Certifying the spin gap of an acyclic C₁₂H₁₄ hydrocarbon in the Hubbard model

The molecule is C₁₂H₁₄, with the SMILES C=CC=C(C(=C)C=C)C(=C)C=C. Its 12 carbons, numbered in that order, have one π orbital each, and the 11 bonds are 1–2–3–4–5–6, 7–8, 9–10, 11–12, 4–9, 5–7 and 9–11. The Hamiltonian is H = −Σ tᵢⱼhᵢⱼ + U Σ nᵢ↑nᵢ↓, where hᵢⱼ = Σσ (c†ᵢσ cⱼσ + h.c.) hops along a bond. The hopping tᵢⱼ is 0.9 on 2–3, 4–5, 4–9, 5–7 and 9–11, and 1.1 on the other bonds, with U = 4.

For 12 π electrons in this finite lattice model, E(S) is the lowest energy with total spin S. Which spin lies lowest, and by how much?

Bounds are rounded outwards (lower ones down, upper ones up). Gaps and percentages come from the rounded numbers.

The Hückel levels are ±2.174, ±1.638, ±1.484, ±0.965, ±0.738 and ±0.470, so 12 free electrons close a shell below a gap of 0.940. Atom by atom, the frontier orbitals are (0.43, 0.19, −0.43, −0.34, 0.18, 0.41, −0.08, −0.18, 0.18, 0.41, −0.08, −0.18) at −0.470 and (0.43, −0.19, −0.43, 0.34, 0.18, −0.41, 0.08, −0.18, 0.18, −0.41, 0.08, −0.18) at 0.470. Atoms 1, 3, 5, 8, 9 and 12 form one sublattice, against six in the other, so Lieb's theorem gives S = 0, but not the size of the gap. The table has the first four of the seven possible spins.

S | multiplets | free electrons | E(S) ≤ (Lanczos vector)
0 | 226,512 | −14.94 | −6.945
1 | 382,239 | −14.00 | −6.402
2 | 196,625 | −12.52 | −5.661
3 | 44,044 | −10.59 | −4.766

The trial states suggest Δ = E(1) − E(0) ≈ 0.543, but a positive lower bound on Δ needs a lower bound on E(1) above −6.945. We minimize ⟨H⟩ over moments for which ⟨A†B⟩ is a positive semidefinite matrix, and verify the dual solution in interval arithmetic. The sector enters as ⟨A†Z⟩ = 0 for Z = Σnᵢ − 12 and the total Sᶻ − S and S⁺, which annihilate a multiplet's top state. Moments are averaged over particle–hole conjugation and the symmetry (5↔9, 6↔10, 7↔11, 8↔12). Rung 0 draws A and B from 1, cᵢσ, nᵢ, nᵢ↑nᵢ↓, cᵢ↑cᵢ↓ and the spins Sᵢ, and each later rung adds a family, all together with adjoints, spin-rotated images and i ↔ j.

rung | added | moments | seconds | E(0) ≥ | E(1) ≥ | Δ ≥ | Δ ≤
0 | – | 180 and 316 | 0.2 | −14.941 | −14.000 | −7.055 | 8.539
1 | nᵢ↓cᵢ↑ on the 12 atoms | 232 and 426 | 0.2 | −7.680 | −7.311 | −0.366 | 1.278
2 | Sᶻᵢcⱼ↑ + S⁻ᵢcⱼ↓ on the 11 bonds | 399 and 786 | 0.8 | −7.193 | −6.769 | 0.176 | 0.791
3 | Sᶻᵢcₖ↑ + S⁻ᵢcₖ↓ on the 13 pairs i, k two bonds apart | 728 and 1476 | 3.6 | −7.045 | −6.659 | 0.286 | 0.643
4 | c†ᵢσ cⱼσ′ and cᵢσ cⱼσ′ on the 11 bonds | 925 and 1920 | 6.4 | −7.043 | −6.649 | 0.296 | 0.641
5 | nᵢcⱼ↑ on the 11 bonds | 1257 and 2627 | 17 | −7.036 | −6.621 | 0.324 | 0.634
6 | c†ⱼ↓cᵢ↑cᵢ↓ on the 11 bonds | 1675 and 3506 | 33 | −7.008 | −6.572 | 0.373 | 0.606

Rung 2 is the first to prove Δ > 0, and the last bracket is 43% as wide as the expected gap. For the other spins, rung 1 without the condition on S⁺ gives E(S) ≥ −6.541 for all S ≥ 2. So the ground state is a singlet, and these bounds put every other spin at least 0.373 higher. The differences of each rung's two lower bounds, 0.369, 0.424, 0.386, 0.394, 0.415 and 0.436 from rung 1 on, are only estimates. At rung 4, a rotation-invariant mixture with only ⟨S²⟩ ≥ 2 has 925 moments and gives E(1) ≥ −7.026, a loss of 0.377. Keeping Sᶻ = 1 but dropping the condition on S⁺ gives −6.650, a loss of 0.001.

Some uncertified moments at rung 6, beside the symmetry-averaged trial states', are:

moment | S = 0, optimum | S = 0, trial | S = 1, optimum | S = 1, trial
⟨Sᶻ₁⟩ | 0.000 | 0.000 | 0.184 | 0.225
⟨Sᶻ₂⟩ | 0.000 | 0.000 | −0.021 | −0.041
⟨Sᶻ₃⟩ | 0.000 | 0.000 | 0.174 | 0.231
⟨Sᶻ₄⟩ | 0.000 | 0.000 | 0.075 | 0.127
⟨Sᶻ₅⟩ | 0.000 | 0.000 | 0.018 | −0.007
⟨Sᶻ₆⟩ | 0.000 | 0.000 | 0.195 | 0.202
⟨Sᶻ₇⟩ | 0.000 | 0.000 | 0.015 | 0.008
⟨Sᶻ₈⟩ | 0.000 | 0.000 | 0.066 | 0.026
⟨h₁₂⟩ | 1.374 | 1.413 | 1.179 | 1.159
⟨h₂₃⟩ | 0.634 | 0.574 | 0.827 | 0.850
⟨h₃₄⟩ | 1.280 | 1.319 | 0.920 | 0.744
⟨h₄₅⟩ | 0.590 | 0.535 | 0.763 | 0.761
⟨h₅₆⟩ | 1.335 | 1.368 | 1.067 | 1.106
⟨h₅₇⟩ | 0.551 | 0.530 | 0.660 | 0.582
⟨h₇₈⟩ | 1.420 | 1.427 | 1.302 | 1.377
electrons per orbital at −0.738 | 1.686 | 1.688 | 1.539 | 1.600
electrons per orbital at −0.470 | 1.587 | 1.625 | 1.238 | 1.184
electrons per orbital at 0.470 | 0.413 | 0.375 | 0.762 | 0.816
electrons per orbital at 0.738 | 0.314 | 0.312 | 0.461 | 0.400

For other values of U the first rungs give these lower bounds on Δ.

U | E(0) ≤ | E(1) ≤ | difference | rung 1 | rung 2 | rung 3 | rung 4
1 | −12.210 | −11.393 | 0.817 | 0.565 | 0.716 | 0.742 | 0.749
2 | −10.005 | −9.288 | 0.717 | 0.141 | 0.489 | 0.542 | 0.554
8 | −4.023 | −3.694 | 0.329 | −0.532 | −0.022 | 0.135 | 0.136
16 | −2.106 | −1.932 | 0.174 | −0.367 | −0.046 | 0.075 | 0.076